Choosing moments to bound the energy of a 12-site piece of the triangular lattice in the attractive Hubbard model

The sites, with one orbital each, lie on a triangular grid:

   1
 2   3   4   5
       6       7   8
         9  10  11
              12

The 17 nearest-neighbour bonds are 1–2–3–4–5, 7–8, 9–10–11–12, 1–3, 3–6, 4–6, 5–7, 6–9, 7–10, 7–11, 8–11 and 10–12. The Hamiltonian is H = −t Σ hᵢⱼ + U Σ nᵢ↑nᵢ↓, where hᵢⱼ = Σσ (c†ᵢσ cⱼσ + h.c.) hops along a bond. Here t = 1 and U = −2, so energies are in units of t.

E₀ is the lowest energy of this finite lattice model with 10 electrons. Which of 12 families of constraints raise a lower bound on it most cheaply?

Bounds are rounded outwards (lower ones down, upper ones up). Unless stated otherwise, gaps and percentages come from the printed numbers.

The one-electron levels are −3.139, −2.647, −1.334, −1.194, −0.295, −0.137, 1 (twice), 1.295, 1.485, 1.772 and 2.194, so 10 free electrons close a shell below a gap of 0.158, at a total of −17.22. With the interaction, the best determinant found gives E₀ ≤ −21.6818, and a Lanczos vector of spin 0 over 627,264 determinants gives E₀ ≤ −22.3281. Their difference, 0.6463, serves as the correlation energy.

A ground state makes the matrix ⟨A†B⟩ positive semidefinite for A, B in any list of operators, and has ⟨A†(Σnᵢ − 10)⟩ = 0, so the least ⟨H⟩ under these conditions is a lower bound. The first list has 1, cᵢσ, nᵢ, nᵢ↑nᵢ↓, cᵢ↑cᵢ↓, the spins Sᵢ and their adjoints. Averaging over spin rotations and the four permutations of the sites that preserve H leaves 233 unknown moments, and the bound is −27.2165, which up to rounding is the free value plus U for five pairs. No state has the optimal moments found. They make site 7 empty, single and double with probabilities p₀ = 0.617, p₁ = 0.000 and p₂ = 0.383, for which Cauchy–Schwarz limits √(⟨h₅₇⟩² + ⟨h₇₈⟩² + ⟨h₇,₁₀⟩² + ⟨h₇,₁₁⟩²) to √(8p₁)(√p₀ + √p₂) = 0.00, yet they have √(0.795² + 1.394² + 0.308² + 0.995²) = 1.91.

At site 4 the equations of motion are
  [c₄↑, H] = −c₃↑ − c₅↑ − c₆↑ − 2n₄↓c₄↑,
  [n₄↓c₄↑, H] = −2n₄↓c₄↑ − (n₄↓c₃↑ − S⁻₄c₃↓ + c†₃↓c₄↑c₄↓) − (n₄↓c₅↑ − S⁻₄c₅↓ + c†₅↓c₄↑c₄↓) − (n₄↓c₆↑ − S⁻₄c₆↓ + c†₆↓c₄↑c₄↓).
They suggest some of these 12 candidates, each taken together with adjoints, spin-rotated images and i ↔ j:
- Hubbard operators: nᵢ↓cᵢ↑ on the 12 sites
- hops: Σσ c†ᵢσ cⱼσ on the 17 bonds
- triplet pairs: cᵢ↑cⱼ↑ on the 17 bonds
- spin-dressed electrons: Sᶻᵢcⱼ↑ + S⁻ᵢcⱼ↓ on the 17 bonds
- charge-dressed electrons: nᵢcⱼ↑ on the 17 bonds
- pair-dressed holes: c†ⱼ↓cᵢ↑cᵢ↓ on the 17 bonds
- spin-3/2 operators: S⁺ᵢcⱼ↓ on the 17 bonds
- assisted hops: Σσ (nᵢ,−σ − ½)c†ᵢσ cⱼσ on the 17 bonds
- distant spin dressings: Sᶻᵢcₖ↑ + S⁻ᵢcₖ↓ on the 19 pairs i, k two bonds apart
- distant pairs: cᵢσ cₖσ′ on the 19 pairs i, k two bonds apart
- two-site density matrices: ρ ⪰ 0 on the 17 bonds
- three-site density matrices: ρ ⪰ 0 on the 26 connected triples

Each round tries every candidate left. The table gives the share of the remaining gap that it closes, and in brackets the moments that it adds. Of those that close at least 2% and a third of the round's largest share, the best per added moment is kept. A row ends when its family is kept. We stop after six rounds. Figures for sets whose bounds aren't printed use unrounded values.

candidate | round 1 | round 2 | round 3 | round 4 | round 5 | round 6
Hubbard operators | 87% (91) | 78% (64)
hops | 47% (297) | 16% (280) | 0% (280) | 1% (243) | <0.1% (224) | <0.1% (186)
triplet pairs | 0% (57) | 0.4% (57) | 0% (57) | 0% (57) | 0% (57) | <0.1% (38)
spin-dressed electrons | 52% (393) | 22% (366) | 20% (495) | 26% (815) | 22% (1135) | 21% (987)
charge-dressed electrons | 0% (386) | 12% (359) | 21% (488)
pair-dressed holes | 0% (368) | 21% (351) | 11% (495) | 52% (815)
spin-3/2 operators | 0% (295) | 7% (275) | 0% (275) | 1% (256) | 0.5% (256) | 1% (165)
assisted hops | 53% (817) | 26% (790) | <0.1% (781) | 1% (728) | 0% (675) | <0.1% (512)
distant spin dressings | 5% (448) | 7% (448) | 24% (565) | 28% (1002) | 17% (1364) | 17% (1297)
distant pairs | 0% (244) | 0% (244) | 0% (227) | 0% (227) | 0% (190) | 0% (190)
two-site density matrices | 42% (27)
three-site density matrices | 67% (901) | 43% (874) | 6% (848) | 10% (705) | 11% (557)

round | added | moments | largest block | seconds for the kept set | E₀ ≥ | gap/correlation energy
1 | two-site density matrices | 260 | 14 | 0.1 | −25.1728 | 440%
2 | Hubbard operators | 324 | 14 | 0.1 | −22.9440 | 95%
3 | charge-dressed electrons | 812 | 31 | 0.4 | −22.8174 | 76%
4 | pair-dressed holes | 1627 | 48 | 3.1 | −22.5642 | 37%
5 | three-site density matrices | 2184 | 48 | 6.7 | −22.5378 | 32%
6 | spin-dressed electrons | 3171 | 65 | 17 | −22.4934 | 26%

The pair-dressed holes work together with the two-site density matrices: they raise the bound by under 0.001 in round 1, but by 0.594 in round 2. Once the two-site density matrices are in, the gain from spin-dressed electrons falls from 2.565 to 0.614. Leaving one family out of the final set multiplies its gap by 1.00 (two-site density matrices), 3.2 (Hubbard operators), 1.83 (charge-dressed electrons), 1.92 (pair-dressed holes), 1.11 (three-site density matrices) and 1.27 (spin-dressed electrons).

Here are some uncertified moments of the optima found, beside the symmetry-averaged trial state's. Some spin correlations are left out.

moment | round 1 | round 2 | round 6 | trial state
⟨n₁⟩ | 0.756 | 0.746 | 0.737 | 0.728
⟨n₃⟩ | 0.804 | 0.752 | 0.732 | 0.716
⟨n₄⟩ | 0.862 | 0.873 | 0.875 | 0.878
⟨n₅⟩ | 1.008 | 1.027 | 1.024 | 1.008
⟨n₇⟩ | 0.824 | 0.794 | 0.778 | 0.758
⟨n₁↑n₁↓⟩ | 0.256 | 0.218 | 0.204 | 0.194
⟨n₃↑n₃↓⟩ | 0.300 | 0.196 | 0.176 | 0.167
⟨n₄↑n₄↓⟩ | 0.377 | 0.281 | 0.262 | 0.255
⟨n₅↑n₅↓⟩ | 0.450 | 0.389 | 0.363 | 0.345
⟨n₇↑n₇↓⟩ | 0.358 | 0.236 | 0.210 | 0.195
⟨h₁₂⟩ | 1.346 | 1.393 | 1.382 | 1.377
⟨h₁₃⟩ | 1.051 | 1.022 | 1.040 | 1.067
⟨h₃₄⟩ | 0.860 | 0.806 | 0.781 | 0.745
⟨h₄₅⟩ | 1.197 | 1.152 | 1.209 | 1.282
⟨h₄₆⟩ | 1.007 | 1.006 | 0.985 | 0.947
⟨S₁·S₂⟩ | – | – | −0.139 | −0.137
⟨S₁·S₃⟩ | – | – | −0.086 | −0.090
⟨S₃·S₄⟩ | – | – | −0.050 | −0.046
⟨S₄·S₅⟩ | – | – | −0.105 | −0.116

The mean occupations per one-electron orbital, each rounded on its own, are:

level | round 1 | round 2 | round 6 | trial state
−3.139 | 1.996 | 1.985 | 1.972 | 1.971
−2.647 | 1.997 | 1.978 | 1.968 | 1.965
−1.334 | 1.989 | 1.906 | 1.925 | 1.929
−1.194 | 1.989 | 1.894 | 1.923 | 1.909
−0.295 | 1.008 | 1.179 | 1.330 | 1.548
−0.137 | 0.928 | 0.825 | 0.651 | 0.438
1.000 | 0.043 | 0.061 | 0.051 | 0.053
1.295 | 0.001 | 0.050 | 0.041 | 0.044
1.485 | 0.001 | 0.032 | 0.032 | 0.032
1.772 | 0.001 | 0.014 | 0.025 | 0.029
2.194 | 0.004 | 0.016 | 0.031 | 0.030

With the multipliers checked in interval arithmetic, the families kept give −22.4934 ≤ E₀ ≤ −22.3281. For other values of U, here is the bracket with the first list and Hubbard operators, and the share of it that one more family closes.

U | −8 | 1 | 2 | 4 | 8 | 16
E₀ ≤ | −45.187 | −15.296 | −13.759 | −11.559 | −9.233 | −7.516
E₀ ≥ | −46.544 | −15.626 | −14.446 | −12.760 | −10.865 | −9.281
hops | 0% | 0% | 0% | 0% | <0.1% | 1%
triplet pairs | 0% | 0% | 0% | 0% | 0% | 0%
spin-dressed electrons | 11% | 55% | 55% | 56% | 55% | 56%
charge-dressed electrons | 30% | 13% | 13% | 13% | 14% | 19%
pair-dressed holes | 14% | 7% | 6% | 5% | 4% | 4%
spin-3/2 operators | 0% | 0% | 0% | 0% | 0% | 0%
assisted hops | 1% | 0% | <0.1% | 1% | 11% | 27%
distant spin dressings | 3% | 51% | 42% | 36% | 35% | 35%
distant pairs | 0% | 0% | 0% | 0% | 0% | 0%
two-site density matrices | 0.3% | <0.1% | <0.1% | 2% | 11% | 25%
three-site density matrices | 20% | 11% | 16% | 25% | 37% | 51%